An exciton in a polarizable monolayer in a magnetic field

The Rytova–Keldysh attraction with screening length r₀ = 25 is v = ∫₀^∞ e^(−t) dt/√(r² + 625t²). In excitonic units the relative motion in the continuum plane has H = −½∇² + V, with V = −v + 0.0002r² for equal masses and zero pseudomomentum in a field B = 0.04. Enclose E, the second level with angular momentum m = 2.

Bounds are rounded outwards (lower ones down, upper ones up), and coefficients so as to lower each tangent and raise the parabola. Gaps and percentages come from the printed numbers.

On radial functions, with measure r dr, H = −½(d²/dr² + (1/r)d/dr) + 2/r² + V. Near 0, v ≈ 0.04 ln(28.07/r) + 0.0016r, and far out v ≈ 1/r − 625/r³. Since V ≥ −1/r, the Coulomb level with one node, n = 7/2, gives E ≥ −1²/(2·3.5²) = −2/49. V is convex in 1/r, so it lies above its tangent at r = 12, 0.06607 − 1.03/r. Hence E ≥ 0.06607 − 1.03²/(2·3.5²) ≥ 0.02276. V is concave in r², so it lies below the parabola −0.0556 + 0.0002586r² that touches at r = 15. Its frequency is ω = √0.0005172, so E ≤ −0.0556 + 5ω ≤ 0.05812.

Some values, each from the unrounded v:
r | r·v | V | tangent | parabola
0.4 | 0.0683 | −0.171 | −2.51 | −0.0556
1 | 0.135 | −0.135 | −0.964 | −0.0553
3 | 0.281 | −0.0920 | −0.277 | −0.0533
7 | 0.454 | −0.0550 | −0.0811 | −0.0429
10 | 0.538 | −0.0338 | −0.0369 | −0.0297
20 | 0.705 | 0.0448 | 0.0146 | 0.0478
30 | 0.793 | 0.154 | 0.0317 | 0.177
70 | 0.923 | 0.967 | 0.0514 | 1.21

Temple's E ≥ ⟨H⟩ − variance/(ρ − ⟨H⟩) needs a floor ρ under all but two levels of m = 2. The tangent at r = 14, with n = 9/2, gives 0.1002 − 1.475²/(2·4.5²) ≥ 0.0464, which is below E. Counting nodes in a staircase below V gives ρ = 0.0937.

Lehmann's and Ritz's bounds from r² (1 + αr)exp(−αr), with a geometric sequence of α chosen afresh in each row. The moments (uncertified) are Ritz's, and the variance is that of the mixture with the highest Temple bound. Gaps are relative to the last ⟨v⟩.
functions | first α | ratio | ⟨r⟩ | ⟨v⟩ | variance | lower | upper | gap/⟨v⟩ | seconds, given the α
2 | 0.33 | 1.2 | 13.5 | 0.0517 | 9.3e-4 | 0.032 | 0.060 | 0.57 | 0.01
3 | 0.39 | 1.2 | 13.3 | 0.0504 | 3.6e-4 | 0.0461 | 0.0547 | 0.18 | 0.01
4 | 0.4 | 1.2 | 14.2 | 0.0482 | 1.3e-4 | 0.0503 | 0.0536 | 0.068 | 0.01
6 | 0.2 | 1.3 | 13.7 | 0.0489 | 6.9e-5 | 0.0512 | 0.0526 | 0.029 | 0.02
9 | 0.3 | 1.2 | 13.7 | 0.0488 | 7.8e-6 | 0.052191 | 0.052284 | 0.0019 | 0.02
13 | 0.2 | 1.2 | 13.7 | 0.0487 | 3.4e-7 | 0.0522650 | 0.0522726 | 1.6e-4 | 0.03
18 | 0.09 | 1.2 | 13.7 | 0.0487 | 2.4e-7 | 0.0522687 | 0.0522721 | 7.0e-5 | 0.04

So 0.0522687 ≤ E ≤ 0.0522721. Half of the variance comes from r < 4.7 with two functions, and from r < 23 with 18. Relative to ⟨v⟩, the earlier lower bounds fall short of the best upper one by 191% (Coulomb) and 61% (tangent).

Varying r₀:
r₀ | tangent | parabola | lower | upper
8.75 | 0.0018 | 0.0427 | 0.029791 | 0.029799
17.5 | 0.01511 | 0.05239 | 0.044590 | 0.044597
25 | 0.02276 | 0.05812 | 0.052268 | 0.052273
35 | 0.0294 | 0.0636 | 0.059203 | 0.059214
70 | 0.04164 | 0.07422 | 0.071823 | 0.071843